Certified correlations of a spin-½ Heisenberg strip with four sites and one square per cell

Each cell n ∈ ℤ has spins aₙ, bₙ, cₙ and dₙ of length ½ (ħ = 1), and

H = Σₙ [aₙ·bₙ + aₙ·cₙ + aₙ·aₙ₊₁ + bₙ·dₙ + cₙ·dₙ].

Bound the mean of O = cₙ·aₙ₊₁, averaged over n, in every ground state, and then other correlations.

Bounds, including those on probabilities, are rounded outwards (lower ones down, upper ones up). Widths and probabilities come from the printed bounds.

The spectrum of O runs from −0.75 to 0.25. A matrix-product state of bond dimension χ = 48 has energy at most U = −2.0857 per cell. A ground state of H is a trial state for H + tΣₙO, so if that operator's energy is at least L(t), then t⟨O⟩ ≥ L(t) − U.

For t = 1, that operator is the sum of the translates of

K = a₁·b₁ + a₁·c₁ + a₁·a₂ + b₁·d₁ + c₁·d₁ + c₁·a₂.

The sectors of K begin at −2.089 for total spin ½, −0.809 for 3/2 and 1.5 for 5/2. The lowest is a root of 4λ³ + 10λ² + 2λ − 3. So ⟨O⟩ ≥ (−2.089 + 2.0857)/1 ≥ −0.004.

Averaged over translations, any state's density matrix on the consecutive sites c₁, d₁, a₂, b₂, c₂, d₂, a₃, b₃, c₃, d₃, a₄ (written c₁…a₄) has equal marginals on its first and last seven spins. Minimizing the energy over all such matrices, at round values of t picked with hindsight from the optimization below, gives:

t | L(t) | ⟨O⟩
−1 | −2.258 | ≤ 0.173
−0.5 | −2.170 | ≤ 0.169
−0.2 | −2.1234 | ≤ 0.189
0.2 | −2.0744 | ≥ 0.056
0.5 | −2.051 | ≥ 0.069
1 | −2.049 | ≥ 0.036

With t optimized for each side, and shown rounded, the interval closes as follows. Each row rests on separate certificates, which are not printed. At infinite t, H drops out, which leaves a bound on O alone, such as an end of its spectrum. Widths are fractions of the operator's spectral range.

best cluster tried of each length, by L(0) | L(0) | best t (lower, upper) | ⟨O⟩ | width | time
a₁…a₂ | −2.202 | 0.86, −∞ | 0.004 to 0.25 | 25% | 0.2 s
d₁…a₃ | −2.194 | 0.86, −12 | 0.004 to 0.249 | 25% | 0.05 s
a₁…c₂ | −2.194 | 0.91, −10 | 0.005 to 0.248 | 24% | 0.06 s
a₁…d₂ | −2.194 | 0.97, −10 | 0.017 to 0.248 | 23% | 0.1 s
a₁…a₃ | −2.105 | 0.49, −0.80 | 0.064 to 0.192 | 13% | 0.2 s
d₁…a₄ | −2.102 | 0.46, −0.694 | 0.067 to 0.186 | 12% | 0.5 s
c₁…a₄ | −2.097 | 0.40, −0.56 | 0.071 to 0.167 | 9.6% | 2 s

Without any U, c₁…a₄ allows −0.75 to 0.25; with U = −1.24999 (χ = 1), −0.576 to 0.25; with U = −1.763 (χ = 2), −0.244 to 0.25; with U = −2.047 (χ = 4), 0.005 to 0.206; with U = −2.0844 (χ = 8), 0.068 to 0.169.

The same method bounds other means. The last two columns, from the density matrix that gives L(0) and from the trial state, are uncertified.

operator | spectral range | proved on c₁…a₄ | width | at L(0) | trial state
aₙ·bₙ | 1 | −0.514 to −0.377 | 14% | −0.447 | −0.456
aₙ·aₙ₊₁ | 1 | −0.279 to −0.136 | 14% | −0.209 | −0.177
bₙ·dₙ | 1 | −0.560 to −0.423 | 14% | −0.495 | −0.499
bₙ·cₙ | 1 | 0.2416 to 0.25 | 0.84% | 0.2498 | 0.2500
dₙ·aₙ₊₁ | 1 | −0.148 to −0.029 | 12% | −0.087 | −0.073
cₙ·aₙ₊₁ | 1 | 0.071 to 0.167 | 9.6% | 0.123 | 0.107
dₙ·bₙ₊₁ | 1 | 0.016 to 0.129 | 11% | 0.075 | 0.060
aₙ·dₙ | 1 | 0.212 to 0.246 | 3.4% | 0.233 | 0.235
cₙ·bₙ₊₁ | 1 | −0.185 to −0.049 | 14% | −0.116 | −0.095

These averages over n have consequences. The spins aₙ and bₙ are entangled for at least some n, as −0.377 < −0.25, the limit for separable states, and form a singlet with mean probability 62.7 to 76.4%. The spins bₙ and dₙ are entangled for at least some n, as −0.423 < −0.25, and form a singlet with mean probability 67.3 to 81.0%.